A two-dimensional donor in a lens-shaped cavity and an electric field

Hard parabolas keep an electron to r + z < 3 and r − z < 6, with H = −½∇² − 1/r − 0.05z, in effective atomic units. Enclose E, the lowest level that is odd in y, in the continuum (y, z) plane.

Bounds are rounded outwards (lower ones down, upper ones up), as are the least and greatest ratios before they are added. Gaps come from the printed numbers.

The cavity runs from z = −3 to 1.5, so the free atom gives E ≥ −2/9 − 0.075.

With ξ = r + z, η = r − z and ψ = y f(ξ)g(η), r(H − ε)ψ/ψ = α(ξ) + β(η) − 1, where
  αf = −ξf″ − 1.5f′ + (−0.0125ξ² − ½εξ)f,
  βg = −ηg″ − 1.5g′ + (0.0125η² − ½εη)g.
For positive f and g that vanish at the wall, min α + min β ≥ 1 proves E ≥ ε, and max α + max β ≤ 1 proves E ≤ ε, since (H − ε)ψ/ψ then has one sign (Barta). Put ξ = 3t in f and η = 6t in g, with derivatives in t from now on. When a quotient's numerator and denominator are expanded in t^j(1 − t)^(n − j), it is a weighted mean of the ratios of their coefficients.

At ε = 0.206:
  αf = −(1/3)t f″ − 0.5f′ − (0.309t + 0.1125t²)f, and a finite α needs f″(1) = −(3/2)f′(1),
  f = (1 − t)(71 − 31t − t² + t³) = 71 − 102t + 30t² + 2t³ − t⁴,
  α = (51 − 20.939t − 4.4085t² + 3.7965t³ − 0.1965t⁴ − 0.1125t⁵)/(71 − 31t − t² + t³),
  with ratios 51/71 ≈ 0.71831, 234.061/324 ≈ 0.72241, 421.8355/585 ≈ 0.72109, 374.937/522 ≈ 0.71827, 165.415/230 ≈ 0.71920, 29.14/40 ≈ 0.72850.
  12βg = −2t g″ − 3g′ − (7.416t − 5.4t²)g, and a finite β needs g″(1) = −(3/2)g′(1),
  g = (1 − t)(60 − 9t − 29t² + 15t³ − t⁵) = 60 − 69t − 20t² + 44t³ − 15t⁴ − t⁵ + t⁶,
  β = (207 − 37.96t − 126.256t² + 189.464t³ − 189.84t⁴ + 81t⁵ + 7.416t⁶ − 5.4t⁷)/[12(60 − 9t − 29t² + 15t³ − t⁵)],
  with ratios 207/720 ≈ 0.28750, 1411.04/4932 ≈ 0.28610, 3992.984/14124 ≈ 0.28271, 6233.784/22020 ≈ 0.28310, 5791.256/20280 ≈ 0.28556, 3163.304/11088 ≈ 0.28529, 947.712/3348 ≈ 0.28307, 125.424/432 ≈ 0.29033.
Since 0.7182 + 0.2827 > 1, E ≥ 0.206.

At ε = 0.23:
  αf = −(1/3)t f″ − 0.5f′ − (0.345t + 0.1125t²)f,
  f = (1 − t)(35 − 14t − 2t² + t³) = 35 − 49t + 12t² + 3t³ − t⁴,
  α = (24.5 − 7.575t − 5.1075t² + 2.265t³ − 0.12t⁴ − 0.1125t⁵)/(35 − 14t − 2t² + t³),
  with ratios 24.5/35 ≈ 0.7000, 114.925/161 ≈ 0.7138, 209.5925/292 ≈ 0.7178, 186.4925/261 ≈ 0.7145, 81.2875/115 ≈ 0.7068, 13.85/20 ≈ 0.6925.
  6βg = −t g″ − 1.5g′ − (4.14t − 2.7t²)g,
  g = (1 − t)(13 − t − 8t² + 5t³ − t⁴) = 13 − 14t − 7t² + 13t³ − 6t⁴ + t⁵,
  β = (21 + 2.18t − 41.26t² + 57.92t³ − 42.3t⁴ + 17.64t⁵ − 2.7t⁶)/[6(13 − t − 8t² + 5t³ − t⁴)],
  with ratios 21/78 ≈ 0.2692, 128.18/462 ≈ 0.2774, 284.64/1092 ≈ 0.2607, 334.68/1338 ≈ 0.2501, 220.7/906 ≈ 0.2436, 78.66/324 ≈ 0.2428, 12.48/48 ≈ 0.2600.
Since 0.718 + 0.278 < 1, E ≤ 0.23.

Polynomials fitted to flatten α and β do better, and are checked exactly. Numerical solutions guide the fits and each ε. The ranges are taken at ε ≈ E, and gaps are relative to the rise 0.432 above the free level. Degree 2 gave no enclosure.
degree | range of α | range of β | lower | upper | relative gap | seconds
3 | 0.028 | 0.15 | 0.16 | 0.35 | 0.44 | 0.2
4 | 0.0033 | 0.023 | 0.198 | 0.221 | 0.053 | 0.1
6 | 1.3e-5 | 5.4e-4 | 0.20980 | 0.21023 | 0.0010 | 0.1
8 | 4.6e-8 | 4.0e-6 | 0.2100125 | 0.2100157 | 7.4e-6 | 0.2
11 | 3.5e-12 | 2.9e-9 | 0.2100141045 | 0.2100141068 | 5.3e-9 | 0.2
α and β approach the separation constants 0.7185 and 0.2815 (uncertified).

Varying the coefficient of z:
coefficient of z | lower | upper
0.05 | 0.14142 | 0.14143
0 | 0.17688 | 0.17689
−0.05 | 0.21001 | 0.21002
−0.1 | 0.24084 | 0.24085
E is concave in that coefficient, so at −0.05 the chords give −0.663 ≤ ⟨z⟩ ≤ −0.616.